Eight spin-polarized electrons on Haldane's sphere at 2l = 13 with Coulomb repulsion in the n = 2 level

N = 8 spin-polarized electrons share the 14 orbitals of one Landau level on a sphere, a finite shell with l = 13/2. That is the value 2l = 2 N − 3 of the Moore–Read ν = 1/2 state. With n_m the number of pairs of angular momentum 2l − m (m odd), and Haldane's pseudopotentials V_m as coefficients,
H = 0.5038 n₁ + 0.4754 n₃ + 0.4177 n₅ + 0.344 n₇ + 0.3121 n₉ + 0.2963 n₁₁ + 0.2903 n₁₃.
These are the rounded values for 1/r (in units of e²/εℓ) in the n = 2 Landau level, with r the chord in magnetic lengths ℓ and radius √(9/2). There is no neutralizing background. Bound the ground-state energy E.

Bounds are rounded outwards (lower ones down, upper ones up), and the certificate's constant down. Gaps come from the printed numbers, and the shares of the excess are rounded to sum to 100%.

The 7 numbers n_m ≥ 0 sum to 28. Spread evenly over the pair states they give 11.918, the mean energy of all 3,003 states. The occupations 00011111111000 of the L_z orbitals give E ≤ 11.624. An unrestricted determinant (80 ms) gives E ≤ 11.624. The best vector in 151 occupation states (20 ms) gives E ≤ 11.566. Gaps to the best upper bound are given as shares of the 0.352 gained below that mean.

Minimizing ⟨H⟩ over mean n_m, under conditions that every state obeys, bounds E from below. The rank-k density multipole has the square G_k = 8 + 2 Σ R_k(m) n_m ≥ 0, where the 6j symbol in R_k(m) = 14(−1)^m{13/2 13/2 13−m; 13/2 13/2 k} makes it a polynomial in x = (13 − m)(14 − m)/97.5 − 1: R₁ = x, R₂ = (195 x² + 2 x − 65)/128. The six holes form h_m = n_m − (1/7) w_m ≥ 0 pairs in a channel of w_m states, so n₁ ≥ 25/7, n₃ ≥ 3, n₅ ≥ 17/7 and so on.
With G₁ alone, the minimum 11.247 has n₁ = 445/34 and n₉ = 507/34, where R₁ ≈ 0.600, −0.795 and G₁ = 0. Dually, with rounded multipliers, every V_m ≥ 0.4213 + 0.1374 R₁, and Σ R_k n_m ≥ −4, so E ≥ 28·0.4213 − 4·0.1374 ≥ 11.246.
With G₁, …, G₃ alone, the minimum 11.250 has n₁ ≈ 12.67, n₇ ≈ 2.58 and n₉ ≈ 12.75, where R₃ ≈ −0.356, 0.411, −0.043 and G₁ = G₃ = 0. Dually, again with rounded multipliers, every V_m ≥ 0.4216 + 0.1378 R₁ + 0.0018 R₃, so E ≥ 28·0.4216 − 4·0.1396 ≥ 11.246.
With G₁, …, G₄ alone, the minimum 11.360 has n₁ ≈ 11.34, n₅ ≈ 2.30, n₇ ≈ 9.64 and n₁₃ ≈ 4.72, where R₄ ≈ −0.485, 0.188, −0.378, 1.000 and G₁ = G₃ = G₄ = 0.
With G₁, …, G₅ alone, the minimum 11.435 has n₁ ≈ 9.27, n₃ ≈ 4.32, n₇ ≈ 9.39, n₁₁ ≈ 4.03 and n₁₃ ≈ 0.990, where R₅ ≈ −0.400, 0.326, 0.016, −0.212, −1.000 and G₁ = G₃ = G₄ = G₅ = 0.
Each row gives the bound, and the multipole that its minimum violates most, both from unrounded n_m.
conditions | E ≥ | gap | worst multipole | time
G_k, k ≤ 1 | 11.247 | 91% | G₄ = −13 | <1 ms
G_k, k ≤ 2 | 11.247 | 91% | G₄ = −13 | <1 ms
G_k, k ≤ 3 | 11.250 | 90% | G₄ = −14 | <1 ms
G_k, k ≤ 4 | 11.360 | 59% | G₅ = −12 | <1 ms
G_k, k ≤ 5 | 11.435 | 37% | G₇ = −2.7 | <1 ms
G_k, k ≤ 6 | 11.435 | 37% | G₇ = −2.7 | <1 ms
G_k, k ≤ 8 | 11.441 | 36% | all ≥ 0 | 1 ms
all G_k, holes | 11.460 | 30% | all ≥ 0 | 3 ms
Onsager's choice, subtracting the potential's own multipole expansion, gives 10.818 (gap 213%).

A rounded certificate for the full linear program subtracts
0.073 G₁ + 0.0039 G₃ + 0.0098 G₄ + 0.0033 G₅ + 0.0194 h₃ + 0.0207 h₅
from H, leaving the constant −0.61153 and pair energies ≥ 0.43106. So E ≥ 28·0.43106 − 0.61153 ≥ 11.458. The best trial state's excess of 0.108 over that sits, by unrounded values, in h₅ (33%), h₃ (28%), G₄ (21%), G₅ (8%) and G₃ (8%), with the other 2% in smaller terms. The unrounded certificate, which isn't printed, proves the stronger 11.460.

For cubic O, O†O + OO† has no three-body part, so it constrains the n_m too. Its positivity for O = a†a†a† (T1: 15 blocks up to 2×2, 30 ms) gives 11.539 (gap 7.7%). Adding O = a†a†a (T2: 19 blocks up to 7×7, 80 ms) gives 11.545 (gap 6.0%). In all, 11.545 ≤ E ≤ 11.566, with the lower bound from the run with T2, whose own certificate isn't printed.

The mean n_m at each optimum, and the structure factor from all the unrounded n_m (uncertified):
m | x | spread evenly | linear program | + T1, T2 | best trial
1 | 0.60 | 7.69 | 9.68 | 8.09 | 8.09
3 | 0.13 | 6.46 | 3.00 | 4.61 | 4.57
5 | −0.26 | 5.23 | 2.43 | 3.40 | 4.13
7 | −0.57 | 4.00 | 6.15 | 6.33 | 4.42
9 | −0.79 | 2.77 | 2.04 | 2.02 | 4.09
11 | −0.94 | 1.54 | 4.37 | 3.38 | 1.63
13 | −1.00 | 0.31 | 0.33 | 0.18 | 1.06
G_k/8 for k = 1, …, 12, linear program: 0, 1.68, 0, 0, 0, 0.68, 0.46, 0.31, 1.45, 0.35, 0.57, 0.49.
+ T1, T2: 0.00, 1.12, 0.35, 0.19, 0.29, 0.72, 0.41, 0.27, 1.23, 0.31, 0.46, 0.42.
Best trial: 0.00, 1.16, 0.26, 0.29, 0.32, 0.59, 0.35, 0.83, 0.37, 0.86, 0.33, 0.48.

Adding ⟨H⟩ ≤ 11.566 and extremizing each quantity proves that every ground state has 7.53 ≤ ⟨n₁⟩ ≤ 8.29, 4.33 ≤ ⟨n₃⟩ ≤ 5.47, 7.11 ≤ ⟨G₂⟩ ≤ 10.11 and G₁ ≤ 0.290. As L(L + 1) = 48.75 G₁, its angular momentum is L ≤ 3, out of a possible 24.